Classical Heisenberg spins on the bcc lattice, with J₁, J₂, J₃ and J₄

The infinite bcc lattice consists of the integer points (x, y, z) with all three coordinates even or all odd, with metric R² = x² + y² + z². Each site has a classical unit vector S in three dimensions, and H = Σ J Sᵢ·Sⱼ, counting each pair once, with couplings labelled by symmetry class.

class | R² | example | pairs per site
1 | 3 | (0,0,0) to (1,1,1) | 4
2 | 4 | (0,0,0) to (2,0,0) | 3
3 | 8 | (0,0,0) to (2,2,0) | 6
4 | 11 | (0,0,0) to (3,1,1) | 12

Bound the ground-state energy per site, E₀, for (J₁, J₂, J₃, J₄) = (−6, 1, 4, 2), (−5, −3, 1, 3), (3, 2, 2, 1) and (5, −4, 2, 1).

Decimal bounds are rounded outwards (lower ones down, upper ones up). The field that saturates the spins is rounded up, and gaps come from the printed bounds.

The Luttinger–Tisza method relaxes |S| = 1 on every site to ⟨|S|²⟩ = 1 on average. The energy is then a quadratic form in Fourier modes, so E₀ ≥ min λ(k), where λ is Λ = ½ Σ J e^(ik·r), summed over the separations r. Here k·r = ux + vy + wz.
Λ = 4J₁ cos u cos v cos w + J₂(cos 2u + cos 2v + cos 2w) + 2J₃(cos 2u cos 2v + cos 2u cos 2w + cos 2v cos 2w) + 4J₄(cos 3u cos v cos w + cos u cos 3v cos w + cos u cos v cos 3w)

Symmetric points of the zone give:
k₁ = (0°, 0°, 0°): 4J₁ + 3J₂ + 6J₃ + 12J₄
k₂ = (180°, 0°, 0°): 3J₂ + 6J₃ − 4J₁ − 12J₄
k₃ = (90°, 90°, 0°): −J₂ − 2J₃
k₄ = (90°, 90°, 90°): 6J₃ − 3J₂

For (−6, 1, 4, 2), in terms of each class's mean C = ⟨Sᵢ·Sⱼ⟩, the energy per site is E = −24C₁ + 3C₂ + 24C₃ + 24C₄ ≥ −75. A squared sum of the spins a, b, c, … of a cluster is never negative, and averaging it over the cluster's symmetry images constrains these means. Brackets give the classes of its pairs. Elaborate squares can do better than simple ones, but are listed only where they match the best bound from λ.
On the 5-site cluster a (0,0,0), b (1,1,1), c (3,1,1), d (1,3,1), e (0,0,2) [ab, be in class 1; ae, bc, bd in 2; cd in 3; ac, ad, ce, de in 4], L₁ = ⟨|a − b + c + d + e|²⟩ = 5 − 4C₁ − 2C₂ + 2C₃ + 8C₄ ≥ 0.
On the 6-site cluster a (0,0,0), b (2,0,0), c (0,2,0), d (2,2,0), e (1,1,1), f (1,1,3) [ae, be, ce, de in 1; ab, ac, bd, cd, ef in 2; ad, bc in 3; af, bf, cf, df in 4], ⟨|a + b + c + d − e + f|²⟩ = 6 − 8C₁ + 6C₂ + 4C₃ + 8C₄, so L₂ = 3 − 4C₁ + 3C₂ + 2C₃ + 4C₄ ≥ 0.
On the centred tetrahedron a (0,0,0), b (2,2,0), c (1,1,1), d (2,0,2), e (0,2,2) [ac, bc, cd, ce in 1; ab, ad, ae, bd, be, de in 3], L₃ = ⟨|a + b − c + d + e|²⟩ = 5 − 8C₁ + 12C₃ ≥ 0.
On a (1,1,−1), b (0,−2,0), c (−2,0,0), d (0,0,0), e (1,1,1), f (0,0,2) [ad, de, ef in 1; ae, bd, cd, df in 2; bc, bf, cf in 3; ab, ac, af, be, ce in 4], ⟨|a + b + c − d + e + f|²⟩ = 6 − 2C₁ − 4C₂ + 6C₃ + 10C₄, so L₄ = 3 − C₁ − 2C₂ + 3C₃ + 5C₄ ≥ 0. So E + 2511/116 = (57/58)L₁ + (72/29)L₂ + (129/116)L₃ + (36/29)L₄ ≥ 0.
In floating point, λ = 27, 27, −9, 21 at the symmetric points. A numerical search suggests the line k = (q, q, 0). Along it, with t = cos 2q, λ = 24t² + 18t − 15, which is least at t = −3/8, where it is −147/8. The least found is −147/8, at k = (56°, 56°, 0°). A grid of N steps along each reciprocal period misses at most B(2π/N)²/8, where B sums bounds on Λ's second derivatives in those phases. With B = 270, the grids N = 8, 64, 8192 (refined only where needed, in interval arithmetic) have the least λ = −16.9706, −18.3736, −18.3750, and so prove E₀ ≥ −37.8, −18.70, −18.3751, in 0.9 s.
Coplanar spins at azimuth k·r on the site at r, with k = (56°, 56°, 0°), all at polar angle 90° (as whenever none is given), have C = (0.3126967, 0.0835956, −0.2029610, −0.2604166) and E ≤ −18.3749. So −18.3751 ≤ E₀ ≤ −18.3749. Relative to the size of the upper bound, the gaps were 308% (bonds), 18% (squares) and 0.0011% (Luttinger–Tisza, all from the grid and rounding). The lower bound used only ⟨|S|²⟩ = 1, so it holds for every mode. The uniform mode has eigenvalue 27, so at magnetization M, E ≥ −18.3751 + 45.3751M², and a field h ≥ 90.76, which adds −hM, saturates the spins.

For (−5, −3, 1, 3), E = −20C₁ − 9C₂ + 6C₃ + 36C₄ ≥ −71.
On the sites of L₁, ⟨|a − 2b + c + d + e|²⟩ = 8 − 8C₁ − 6C₂ + 2C₃ + 8C₄, so L₅ = 4 − 4C₁ − 3C₂ + C₃ + 4C₄ ≥ 0.
On a (3,1,−1), b (0,0,0), c (2,0,0), d (0,2,0), e (1,1,1), f (3,1,1) [ac, be, ce, cf, de in 1; af, bc, bd, ef in 2; ae, cd in 3; ab, ad, bf, df in 4], ⟨|a + b − c + d − e + f|²⟩ = 6 − 6C₁ − 4C₃ + 8C₄, so L₆ = 3 − 3C₁ − 2C₃ + 4C₄ ≥ 0. So E + 95/4 = (15/4)L₁ + (1/2)L₅ + L₆ ≥ 0.
Here λ = 13, −19, 1, 15 at the symmetric points. A numerical search suggests the line k = (q, q, q). Along it, with t = cos q, λ = 144t⁵ + 24t⁴ − 128t³ − 42t² + 15, which is least at t = 0.7643. The least found is −20.9367, at k = (40.2°, 40.2°, 40.2°). With B = 270, the grids N = 8, 64, 8192 have the least λ = −19.7990, −20.9061, −20.93667, and so prove E₀ ≥ −40.7, −21.24, −20.9367, in 0.5 s.
Coplanar spins with k = (40.2°, 40.2°, 40.2°) have C = (0.4455867, 0.1667687, 0.0278118, −0.2969668) and E ≤ −20.9365. So −20.9367 ≤ E₀ ≤ −20.9365. The gaps were 239% (bonds), 13% (squares) and 0.00096% (Luttinger–Tisza, all from the grid and rounding).

For (3, 2, 2, 1), E = 12C₁ + 6C₂ + 12C₃ + 12C₄ ≥ −42.
On the octahedron a (1,1,−1), b (2,0,0), c (0,2,0), d (1,−1,1), e (−1,1,1), f (0,0,2) [ab, ac, bd, ce, df, ef in 1; ad, ae, bc, bf, cf, de in 3; af, be, cd in 4], ⟨|a + b + c + d + e + f|²⟩ = 6 + 12C₁ + 12C₃ + 6C₄, so L₇ = 1 + 2C₁ + 2C₃ + C₄ ≥ 0.
On the octahedron a (1,1,−1), b (0,0,0), c (2,0,0), d (0,2,0), e (2,2,0), f (1,1,1) [ab, ac, ad, ae, bf, cf, df, ef in 1; af, bc, bd, ce, de in 2; be, cd in 3], ⟨|a + b + c + d + e + f|²⟩ = 6 + 16C₁ + 10C₂ + 4C₃, so L₈ = 3 + 8C₁ + 5C₂ + 2C₃ ≥ 0.
On a (0,0,0), b (2,2,0), c (1,−1,1), d (−1,1,1), e (2,0,2), f (0,2,2) [ac, ad, ce, df in 1; ab, ae, af, be, bf, cd, ef in 3; bc, bd, cf, de in 4], ⟨|a + b + c + d + e + f|²⟩ = 6 + 8C₁ + 14C₃ + 8C₄, so L₉ = 3 + 4C₁ + 7C₃ + 4C₄ ≥ 0.
On a (0,0,0), b (2,0,0), c (0,2,0), d (3,1,1), e (1,3,1), f (1,1,3) [bd, ce in 1; ab, ac in 2; bc, de, df, ef in 3; ad, ae, af, be, bf, cd, cf in 4], ⟨|a + b + c + d + e + f|²⟩ = 6 + 4C₁ + 4C₂ + 8C₃ + 14C₄, so L₁₀ = 3 + 2C₁ + 2C₂ + 4C₃ + 7C₄ ≥ 0. So E + 42/5 = (33/35)L₇ + (24/35)L₈ + (18/35)L₉ + (9/7)L₁₀ ≥ 0.
Here λ = 42, −6, −6, 6 at the symmetric points. The least found is −6, at k₂ and k₃. With B = 144, the grids N = 8, 64, 8192 each have the least λ = −6, and so prove E₀ ≥ −17.2, −6.18, −6.0001, in 2 s.
Collinear spins with k = (0°, 180°, 0°) have C = (−1, 1, 1, −1) and E = −6. So −6.0001 ≤ E₀ ≤ −6. The gaps were 600% (bonds), 40% (squares) and 0.0017% (Luttinger–Tisza, all from the grid and rounding).

For (5, −4, 2, 1), E = 20C₁ − 12C₂ + 12C₃ + 12C₄ ≥ −56. Better, E + 32 = 6L₇ + 8(1 + C₁) + 12(1 − C₂) + 6(1 + C₄) ≥ 0.
Here λ = 32, −32, 0, 24 at the symmetric points. The least found is −32, at k₂.
Collinear spins with k = (180°, 0°, 0°) have C = (−1, 1, 1, −1) and E = −32. So E₀ = −32. The gaps were 75% (bonds) and 0 (squares).